Two-electron density-matrix bounds for the Tl atom, (3e, 8o)

H is the Coulomb Hamiltonian of 3 electrons in the 8 natural orbitals of a ²B₂u CASSCF/def2-SVP (core potential on Tl) solution, with 9 inner orbitals (3 ag, 1 b₁g, 1 b₂g, 1 b₃g, 1 b₁u, 1 b₂u, 1 b₃u) kept full. This finite model is defined by its integrals in double precision, and its lower bounds say nothing about the continuum.

Orbitals (D2h labels; outer means beyond the valence shells):
1 (ag): 6s
2 (b₂u), 3 (b₁u), 4 (b₃u): 6p
5 (ag), 6 (b₁g), 7 (b₃g): outer d
8 (ag): outer s

The determinant Φ with occupations |21000000⟩ and unpaired spins up lies at −171.5109 hartree. E is H's lowest doublet eigenvalue, in millihartree (mEh) from there, and −E will be called the correlation energy. How closely does each positivity condition bound E, and what does it forbid?

Energy bounds are rounded outwards (lower ones down, upper ones up). The gaps and percentages that follow come from the printed numbers, and are rounded up where marked ≤ and down where marked ≥.

⟨H⟩ is linear in the one- and two-electron density matrices (the moments), so its minimum under conditions that every state obeys is a lower bound, here certified in interval arithmetic. The minimizing moments are called the optimum. With annihilators a, occupations n = a†a and their total N, ⟨B†B⟩ ≥ 0 for any linear combination B of monomials aa (D), a†a† (Q) or a†a (G). For aaa (T1) or a†aa (T2), the three-electron terms cancel in ⟨B†B + BB†⟩ ≥ 0. With S_z = S = 1/2, the sum rules are ⟨X(N↑ − 2)⟩ = ⟨X(N↓ − 1)⟩ = ⟨XS₊⟩ = 0 for X = 1 or a†a. They fix 1 ↑↑, 2 ↑↓ and 0 ↓↓ electron pairs, and 15, 42 and 21 hole pairs. The 480 distinct moments fill blocks of these sizes.
operators | Ag | B₁g | B₂g | B₃g | Au | B₁u | B₂u | B₃u
D, Q, ΔS_z = 0 | 14 | 8 | 4 | 8 | 4 | 8 | 10 | 8
D, Q, ΔS_z = ±1 | 3 | 4 | 2 | 4 | 2 | 4 | 5 | 4
G, ΔS_z = 0 | 28 | 16 | 8 | 16 | 8 | 16 | 20 | 16
G, ΔS_z = ±1 | 14 | 8 | 4 | 8 | 4 | 8 | 10 | 8
T1, ΔS_z = ±1/2 | 30 | 28 | 24 | 28 | 24 | 28 | 34 | 28
T1, ΔS_z = ±3/2 | 3 | 7 | 8 | 7 | 8 | 7 | 9 | 7
T2, ΔS_z = ±1/2 | 114 | 92 | 72 | 92 | 72 | 92 | 110 | 92
T2, ΔS_z = ±3/2 | 30 | 28 | 24 | 28 | 24 | 28 | 34 | 28

H couples Φ by V = 77 mEh to a function with occupations |01200000⟩ that lies Δ = 656 above it, so those two alone reach about Δ/2 − √(V² + Δ²/4) = −8.9. Full CI (25 ²B₂u functions) gives a state Ψ with the leading weights |21000000⟩ 0.963, |01200000⟩ 0.011, |01020000⟩ 0.011, |11001000⟩ 0.0055, |10010100⟩ 0.0041, |10100010⟩ 0.0041 and occupations 1.939, 0.992, 0.026, 0.026, 0.006, 0.005, 0.005, 0.001. Ψ proves E ≤ −29.7355 and is numerically exact, so a lower bound's gap to that is its own slack. Among cheaper upper bounds, CISD (17 functions) gives −29.574, with excitations counted by orbital occupations.

In the ladder, Pauli caps each spin orbital at one electron. An eigenvalue is the least value of a condition's mean square over B with coefficients of norm 1, and the last column has those below −10⁻⁵ of the next two conditions, at each optimum.
conditions | E ≥ | gap | gap over −E | seconds | eigenvalues
D | −70.6 | 40.8645 | 137% | 0.1 | Q −0.18, G −0.21
D+Pauli | −70.6 | 40.8645 | 137% | 0.1 | Q −0.18, G −0.21
DQ | −48.77 | 19.0345 | 64% | 0.2 | G −0.051, T1 −0.054
DG | −29.954 | 0.2185 | 0.73% | 0.2 | T1 −0.00015
DQG | −29.954 | 0.2185 | 0.73% | 0.2 | T1 −0.00015, T2 −0.00094
DQG+T1 | −29.953 | 0.2175 | 0.73% | 0.4 | T2 −0.00063
DQG+T2 | −29.7356 | 0.0001 | ≤ 0.00034% | 2.2 | –
DQG+T1+T2 | −29.7356 | 0.0001 | ≤ 0.00034% | 2.4 | –

The D+Pauli optimum violates Q, for example on orbitals 1 [6s] and 2 [6p]. Take B₁ = a†₂↑a†₂↓ and B₂ = a†₁↑a†₁↓.
rounded mean of | Ψ | D+Pauli
B₁†B₁ = (1−n₂↑)(1−n₂↓) = 1 − n₂↑ − n₂↓ + n₂↑n₂↓ | 0.008 | 0.216
B₂†B₂ = (1−n₁↑)(1−n₁↓) = 1 − n₁↑ − n₁↓ + n₁↑n₁↓ | 0.024 | 0.094
B₁†B₂ = a₂↓a₂↑a†₁↑a†₁↓ = a†₁↑a†₁↓a₂↓a₂↑ | 0.000 | −0.292
In the last column the cross term's size exceeds the Cauchy–Schwarz limit √(0.216×0.094) = 0.142. For B = B₁ + B₂, ⟨B†B⟩ = 0.216 + 0.094 − 2×0.292 = −0.274, against 0.032 in Ψ. In all, Q closes 53% of the D+Pauli gap. Imposing this 2×2 block alone gives E ≥ −66.9, or 17% of the gain from Q. All of Q on these 2 orbitals gives E ≥ −66.9, or 17% of that gain.

The DQ optimum violates G, for example on orbital 1 [6s]. For B = a†₁↑a₁↓, B†B = (1−n₁↑)n₁↓ = n₁↓ − n₁↑n₁↓ has the mean 0.002 in Ψ, but −0.020 in that optimum. In all, G closes 99% of the DQ gap. Imposing this inequality alone gives E ≥ −46.12, or 14% of the gain from G.

Q adds next to nothing to DG.

T1 adds next to nothing to DQG.

The DQG optimum violates T2, for example on orbitals 1 [6s], 2 [6p] and 5 [outer d]. For B = a†₂↓a₅↑a₁↑ (braces are anticommutators), {B†, B} = n₁↑(1−n₂↓)n₅↑ + (1−n₁↑)n₂↓(1−n₅↑) = n₂↓ − n₁↑n₂↓ + n₁↑n₅↑ − n₂↓n₅↑ has the rounded mean 0.0000 in Ψ, but −0.0003 in that optimum. In all, T2 closes 99.95% of the DQG gap. Imposing this inequality alone gives E ≥ −29.941, or 6.0% of the gain from T2. All of T2 on these 3 orbitals gives E ≥ −29.938, or 7.3% of that gain.

T2 closes 99.95% of the DQG+T1 gap. Its eigenvalue −0.00063 at that optimum belongs to B = 0.56 n₁↑a₁↓ − 0.56 n₂↑a₁↓ − 0.39 n₈↑a₁↓ − 0.27 n₈↓a₁↓ − 0.12 a†₈↑a₅↑a₁↓ + …

The optima's moments, here and above, are uncertified. In this selection, n with no arrow counts both spins.
rounded mean of | Ψ | DQG+T1+T2 | DQG+T1 | DQG | DQ
n₁ | 1.939 | 1.939 | 1.938 | 1.938 | 1.911
n₂ | 0.992 | 0.992 | 0.991 | 0.991 | 0.938
n₃, n₄ | 0.026 | 0.026 | 0.027 | 0.027 | 0.056
n₅ | 0.006 | 0.006 | 0.006 | 0.006 | 0.009
n₆, n₇ | 0.005 | 0.005 | 0.005 | 0.005 | 0.013
n₈ | 0.001 | 0.001 | 0.002 | 0.002 | 0.003
a†₃↑a†₃↓a₁↓a₁↑ | −0.103 | −0.103 | −0.104 | −0.104 | −0.155
a†₈↑a†₈↓a₁↓a₁↑ | −0.026 | −0.026 | −0.026 | −0.026 | −0.034
a†₅↑a†₅↓a₁↓a₁↑ | −0.016 | −0.016 | −0.016 | −0.016 | −0.015

So −29.7356 ≤ E ≤ −29.7355. CISD provably holds at least 29.574/29.954 ≥ 98.7% of the correlation energy by DQG, and 29.574/29.7356 ≥ 99.4% by DQG+T1+T2.